Ground-state bootstrap of three planar rotors with ferromagnetic coupling

The angles φⱼ have period 2π, and nⱼ = −i ∂/∂φⱼ has no cut-off. H = n₁² + n₂² + n₃² + V, with
  V = cos φ₂ − 6 cos φ₃ − cos(φ₁ − φ₃) − cos(φ₁ − φ₂).
Bound the ground energy E₀ on both sides.

Bounds, including derived ones, are rounded outwards (lower ones down, upper ones up). Gaps and growth factors come from the printed numbers.

The ground state is invariant under (φ₁, φ₂, φ₃) → (−φ₁, −φ₂, −φ₃). For an angle θ, write i[H, θ] = 2κm with [θ, m] = i, and V′ = i[m, V]. The stationarity of m sin tθ is the recursion 2κt⟨m cos tθ m⟩ = ⟨V′ sin tθ⟩ − ½κt³⟨cos tθ⟩. For instance, at t = 1:
  θ = φ₁ − φ₃: κ = 2, m = 0.5n₁ − 0.5n₃, V′ = −3 sin φ₃ + sin(φ₁ − φ₃) + 0.5 sin(φ₁ − φ₂)
    ⟨m cos θ m⟩ = (2 + 6⟨cos φ₁⟩ − 4⟨cos(φ₁ − φ₃)⟩ + ⟨cos(φ₂ − φ₃)⟩ − 6⟨cos(φ₁ − 2φ₃)⟩ − 2⟨cos(2φ₁ − 2φ₃)⟩ − ⟨cos(2φ₁ − φ₂ − φ₃)⟩)/16
  θ = φ₁ − φ₂: κ = 2, m = 0.5n₁ − 0.5n₂, V′ = 0.5 sin φ₂ + 0.5 sin(φ₁ − φ₃) + sin(φ₁ − φ₂)
    ⟨m cos θ m⟩ = (2 − ⟨cos φ₁⟩ − 4⟨cos(φ₁ − φ₂)⟩ + ⟨cos(φ₂ − φ₃)⟩ + ⟨cos(φ₁ − 2φ₂)⟩ − ⟨cos(2φ₁ − φ₂ − φ₃)⟩ − 2⟨cos(2φ₁ − 2φ₂)⟩)/16
  θ = φ₂: κ = 1, m = n₂, V′ = −sin φ₂ − sin(φ₁ − φ₂)
    ⟨m cos θ m⟩ = −0.25 + 0.25⟨cos φ₁⟩ − 0.25⟨cos φ₂⟩ + 0.25⟨cos 2φ₂⟩ − 0.25⟨cos(φ₁ − 2φ₂)⟩

For a real periodic F, H is the local energy ε = (H exp F)/exp F plus a positive form in the operators ∂ⱼ − ∂ⱼF. Take
  F = −0.5 cos φ₂ + 1.5 cos φ₃ + 0.2 cos(φ₁ − φ₃) + 0.3 cos(φ₁ − φ₂)
  ∂₁F = −0.2 sin(φ₁ − φ₃) − 0.3 sin(φ₁ − φ₂)
  ∂₂F = 0.5 sin φ₂ + 0.3 sin(φ₁ − φ₂)
  ∂₃F = −1.5 sin φ₃ + 0.2 sin(φ₁ − φ₃)
  ε = −1.38 − 0.15 cos φ₁ + 0.5 cos φ₂ − 4.5 cos φ₃ − 0.6 cos(φ₁ − φ₃) − 0.4 cos(φ₁ − φ₂) + 0.125 cos 2φ₂ − 0.06 cos(φ₂ − φ₃) + 1.125 cos 2φ₃ + 0.3 cos(φ₁ − 2φ₃) − 0.15 cos(φ₁ − 2φ₂) + 0.04 cos(2φ₁ − 2φ₃) + 0.06 cos(2φ₁ − φ₂ − φ₃) + 0.09 cos(2φ₁ − 2φ₂)
A sum of squares proves ε ≥ −5.43, so E₀ ≥ −5.43. With more harmonics,
  F = −0.53 cos φ₂ + 1.81 cos φ₃ + 0.36 cos(φ₁ − φ₃) + 0.33 cos(φ₁ − φ₂) − 0.06 cos 2φ₃ − 0.06 cos(φ₁ − 2φ₃)
  ε = −2.0332 − 0.4911 cos φ₁ + 0.47 cos φ₂ − 3.908 cos φ₃ + 0.0432 cos(φ₁ + φ₃) − 0.0628 cos(φ₁ − φ₃) − 0.34 cos(φ₁ − φ₂) + 0.14045 cos 2φ₂ − 0.1188 cos(φ₂ − φ₃) + 1.39805 cos 2φ₃ + 0.3516 cos(φ₁ − 2φ₃) − 0.1749 cos(φ₁ − 2φ₂) + 0.0198 cos(φ₂ − 2φ₃) − 0.2172 cos 3φ₃ + 0.1296 cos(2φ₁ − 2φ₃) + 0.1188 cos(2φ₁ − φ₂ − φ₃) + 0.1089 cos(2φ₁ − 2φ₂) − 0.2604 cos(φ₁ − 3φ₃) + 0.0072 cos 4φ₃ − 0.0648 cos(2φ₁ − 3φ₃) − 0.0198 cos(2φ₁ − φ₂ − 2φ₃) + 0.0144 cos(φ₁ − 4φ₃) + 0.009 cos(2φ₁ − 4φ₃)
Now ε ≥ −5.24, so E₀ ≥ −5.24.

At level L, an operator O combines products of up to L of V's exponentials, and of up to L − 1 with one nⱼ. Every state has ⟨O†O⟩ ≥ 0, and the ground state is stationary and has ⟨O†[H, O]⟩ ≥ 0 too. The least and greatest ⟨H⟩ that they allow bound E₀, by exactly checked semidefinite duals. The gap is from the lower bound to the best trial energy, relative to the zero-point energy, E₀ − min V ≈ 2.65.

L | operators | lower, from ⟨O†O⟩ alone | lower | upper | gap | seconds
1 | 12 | −5.24 | −5.13 | none | 0.082 | 0.07
2 | 62 | −4.929 | −4.9179 | −3.84 | 0.0017 | 4

Trial states give E₀ ≤ −4.75 (a product state) and E₀ ≤ −4.9134 (all |nⱼ| ≤ 9). The bootstrap's upper bound can't pass about −4.69, the ground energy with n shifted by (0.5, 0.5, 0.5), whose commutators are the same. With constraints left out at level 2:

restriction | lower | distance from the best trial energy grows by
no exponential multiplies an nⱼ | −4.951 | ×8.4
only multiples of one term's angle | −4.927 | ×3.0
no new operator uses φ₁ − φ₃ | −4.931 | ×3.9
no new operator uses φ₁ − φ₂ | −4.928 | ×3.2
no new operator uses φ₂ | −4.940 | ×5.9

The constraints bound other means too. The last two columns are uncertified.

mean of | certified at level 2, with ⟨H⟩ ≤ the trial energy | an optimum of ⟨O†O⟩ ≥ 0 at level 1 | product state
cos(φ₁ − φ₂) | [0.108, 0.170] | 0.23 | −0.16
cos(φ₁ − φ₃) | [0.249, 0.349] | 0.38 | 0.27
cos φ₂ | [−0.480, −0.382] | −0.45 | −0.51
cos φ₃ | [0.8530, 0.8556] | 0.85 | 0.86
n₁² | [0.085, 0.126] | 0.11 | 0.053
n₁n₂ | [−0.030, −0.007] | −0.037 | 0 within 10⁻⁴
n₃² | [0.811, 0.825] | 0.70 | 0.82

O = −sin φ₂ − 0.2 sin φ₃ − 0.4 sin(φ₁ − φ₃) + 0.3 sin(φ₁ − φ₂) has zero mean, ⟨O[H, O]⟩ ≤ 0.873 and ⟨O²⟩ ≥ 0.866, so E₁ − E₀ ≤ 1.009 (diagonalization gives 0.720). The harmonic approximation min V + ½Σω, with min V ≈ −7.561 and ω ≈ 1.01, 1.78, 3.62, gives −4.356, which is provably too high.